Casimir inequalities for a spin-½ Heisenberg strip with five sites, two pentagons and one hexagon per cell

Each cell n ∈ ℤ has spins aₙ, bₙ, cₙ, dₙ and fₙ of length ½ (ħ = 1), and

H = Σₙ [aₙ·bₙ + aₙ·cₙ + bₙ·fₙ + cₙ·aₙ₊₁ + fₙ·bₙ₊₁ + cₙ·dₙ + dₙ·fₙ].

Bound the ground-state energy per cell, e, in exact rationals by adding angular momenta.

Bounds and percentage ranges are rounded outwards (lower ends down, upper ends up), but a fraction's decimal after ≈ is rounded to the nearest. The gap and percentages come from the printed bounds.

Averaged over n, let x = ⟨aₙ·bₙ⟩, y = ⟨aₙ·cₙ + bₙ·fₙ + cₙ·aₙ₊₁ + fₙ·bₙ₊₁⟩/4 and z = ⟨cₙ·dₙ + dₙ·fₙ⟩/2, so that e = x + 4y + 2z. A block here is two groups of spins, with one coupling inside each and one between them. The pairs in a group of total length A add up to [A(A + 1) − Σs(s + 1)]/2, and groups of lengths A ≥ B have a scalar product in [−B(A + 1), AB]. A block's lowest level, averaged over its images under the lattice's symmetries, is a linear inequality on the means, and a linear program combines these.

Single bonds give x ≥ −3/4, y ≥ −3/4 and z ≥ −3/4, so e ≥ −3/4 − 3 − 3/2 = −21/4 = −5.25.

Blocks of three spins:
- a₁·(b₁ + c₁) ≥ −½×(1 + 1), so x + y ≥ −1 (the last optimum had −3/2).
- c₁·(a₁ + a₂) ≥ −½×(1 + 1), so y ≥ −1/2 (was −3/4).
- c₁·(a₁ + d₁) ≥ −½×(1 + 1), so y + z ≥ −1 (was −3/2).
Then e = (x + y) + y + 2(y + z) ≥ −1 − 1/2 − 2 = −7/2 = −3.5. An optimal point is x = −1/2, y = −1/2, z = −1/2.

Blocks of up to four spins:
- a₂·(c₁ + b₂ + c₂) ≥ −½×(3/2 + 1), so x + 2y ≥ −5/4 (was −3/2).
- c₁·(a₁ + d₁ + a₂) ≥ −½×(3/2 + 1), so 2y + z ≥ −5/4 (was −3/2).
- d₁·(c₁ + f₁) ≥ −½×(1 + 1), so z ≥ −1/2.
Then e = (x + 2y) + (2y + z) + z ≥ −5/4 − 5/4 − 1/2 = −3. An optimal point is x = −1/2, y = −3/8, z = −1/2. Such blocks of five or six gain nothing in x, y and z alone.

Bring in the uncoupled p = ⟨aₙ·dₙ + bₙ·dₙ + dₙ·aₙ₊₁ + dₙ·bₙ₊₁⟩/4 and q = ⟨aₙ·aₙ₊₁ + bₙ·bₙ₊₁⟩/2, which must cancel in the end:
- With a₁ + b₁ of length 0 or 1, −2 d₁·(a₁ + b₁) + a₁·b₁ is at least 0 − 3/4 = −3/4 or −1 + 1/4 = −3/4, so x − 4p ≥ −3/4.
- (a₁ + c₁ + d₁)² ≥ 3/4 (spin ½ or more) puts its three pairs' sum at or above (3/4 − 3×3/4)/2, so y + z + p ≥ −3/4.
- With a₁ + d₁ + a₂ of length ½ or 3/2, 3 c₁·(a₁ + d₁ + a₂) + a₁·d₁ + a₁·a₂ + d₁·a₂ is at least −9/4 − 3/4 = −3 or −15/4 + 3/4 = −3, so 6y + 3z + 2p + q ≥ −3.
- a₁·a₂ ≤ ½×½, so q ≤ 1/4.
Then e = (4/7)(x + 2y) + (3/7)(x − 4p) + (8/7)(y + z + p) + (2/7)(6y + 3z + 2p + q) − (2/7)q ≥ −5/7 − 9/28 − 6/7 − 6/7 − 1/14 = −79/28 ≈ −2.8214. An optimal point is x = −17/28, y = −9/28, z = −13/28, p = 1/28, q = 1/4.

Bring in the uncoupled r = ⟨aₙ·fₙ + bₙ·cₙ + cₙ·bₙ₊₁ + fₙ·aₙ₊₁⟩/4, which must cancel in the end:
- With a₂ + b₂ of length 0 or 1, 2 (a₂ + b₂)·(c₁ + f₁ + c₂) + 5 a₂·b₂ is at least 0 − 15/4 = −15/4 or −5 + 5/4 = −15/4, so 5x + 6y + 6r ≥ −15/4.
- With c₁ + d₁ of length 0 or 1, −2 b₁·(c₁ + d₁) + c₁·d₁ is at least 0 − 3/4 = −3/4 or −1 + 1/4 = −3/4, so z − 2p − 2r ≥ −3/4.
Then e = (2/17)(x + 2y) + (3/17)(5x + 6y + 6r) + (4/17)(y + z + p) + (7/17)(6y + 3z + 2p + q) + (9/17)(z − 2p − 2r) − (7/17)q ≥ −5/34 − 45/68 − 3/17 − 21/17 − 27/68 − 7/68 = −185/68 ≈ −2.7206. An optimal point is x = −39/68, y = −23/68, z = −27/68, p = −1/68, q = 1/4, r = 13/68.

All two-group blocks of up to six among seven consecutive spins (ordered a₁, b₁, c₁, d₁, f₁, a₂, …), with 13 unknowns, give e ≥ −591/220 ≈ −2.6864 from 8 inequalities, a separate certificate that is not printed. The uncoupled p, q and r were picked with hindsight, by trying subsets of the means in this program's certificate.

From above, take products of blocks in which two groups at full length are coupled to their least total spin. The projection theorem gives the moments, and a bond between blocks has their product. Periods of 1 and 2 cells were searched.
- Single spins, repeated every cell: point a₁, d₁, f₁ up and b₁, c₁ down. Then x = −1/4, y = −1/4 and z = (−1/4 + 1/4)/2 = 0, so e ≤ −5/4 = −1.25.
- Pairs, repeated every two cells: couple a₁ with b₁ to a singlet, so that ⟨a₁·b₁⟩ = −3/4; likewise c₁ with d₁; likewise f₁ with b₂; likewise a₂ with c₂; likewise d₂ with f₂. Then x = (−3/4 + 0)/2 = −3/8, y = (6×0 − 2×3/4)/8 = −3/16 and z = (−2×3/4 + 2×0)/4 = −3/8, so e ≤ −15/8 = −1.875.
- Up to five spins: nothing lower was found.

Numerically, weighted clusters of 13 spins certify e ≥ −2.407 (0.4 s for the best cluster tried), and a matrix-product state of bond dimension 32 certifies e ≤ −2.330 (0.8 s). The gap between the rational bounds −591/220 (from all two-group blocks) and −15/8 is 0.811, about 35% of |e| ≈ 2.330. By the numerical bounds, the rational lower bound's own error is 34 to 44% of that gap.

The matrix-product state has x = −0.2680, y = −0.3445, z = −0.3423, p = 0.0888, q = 0.1535 and r = 0.0488 (uncertified). Its excess over −185/68 is the sum of each inequality's slack times its multiplier:

inequality | slack | multiplier | product
x + 2y ≥ −5/4 | 0.2930 | 2/17 | 0.0345
5x + 6y + 6r ≥ −15/4 | 0.6358 | 3/17 | 0.1122
y + z + p ≥ −3/4 | 0.1520 | 4/17 | 0.0358
6y + 3z + 2p + q ≥ −3 | 0.2372 | 7/17 | 0.0977
z − 2p − 2r ≥ −3/4 | 0.1325 | 9/17 | 0.0701
q ≤ 1/4 | 0.0965 | 7/17 | 0.0397

These products, from the rounded means, add up to 0.3900.

With coupling J on the z bonds, e = x + 4y + 2Jz. Leaving out the uncoupled pairs, the inequalities above give:

J | optimal x, y, z | e ≥
0 to 1/2 | −1/4, −1/2, −1/4 | −9/4 − (1/2)J
1/2 to 4 | −1/2, −3/8, −1/2 | −2 − J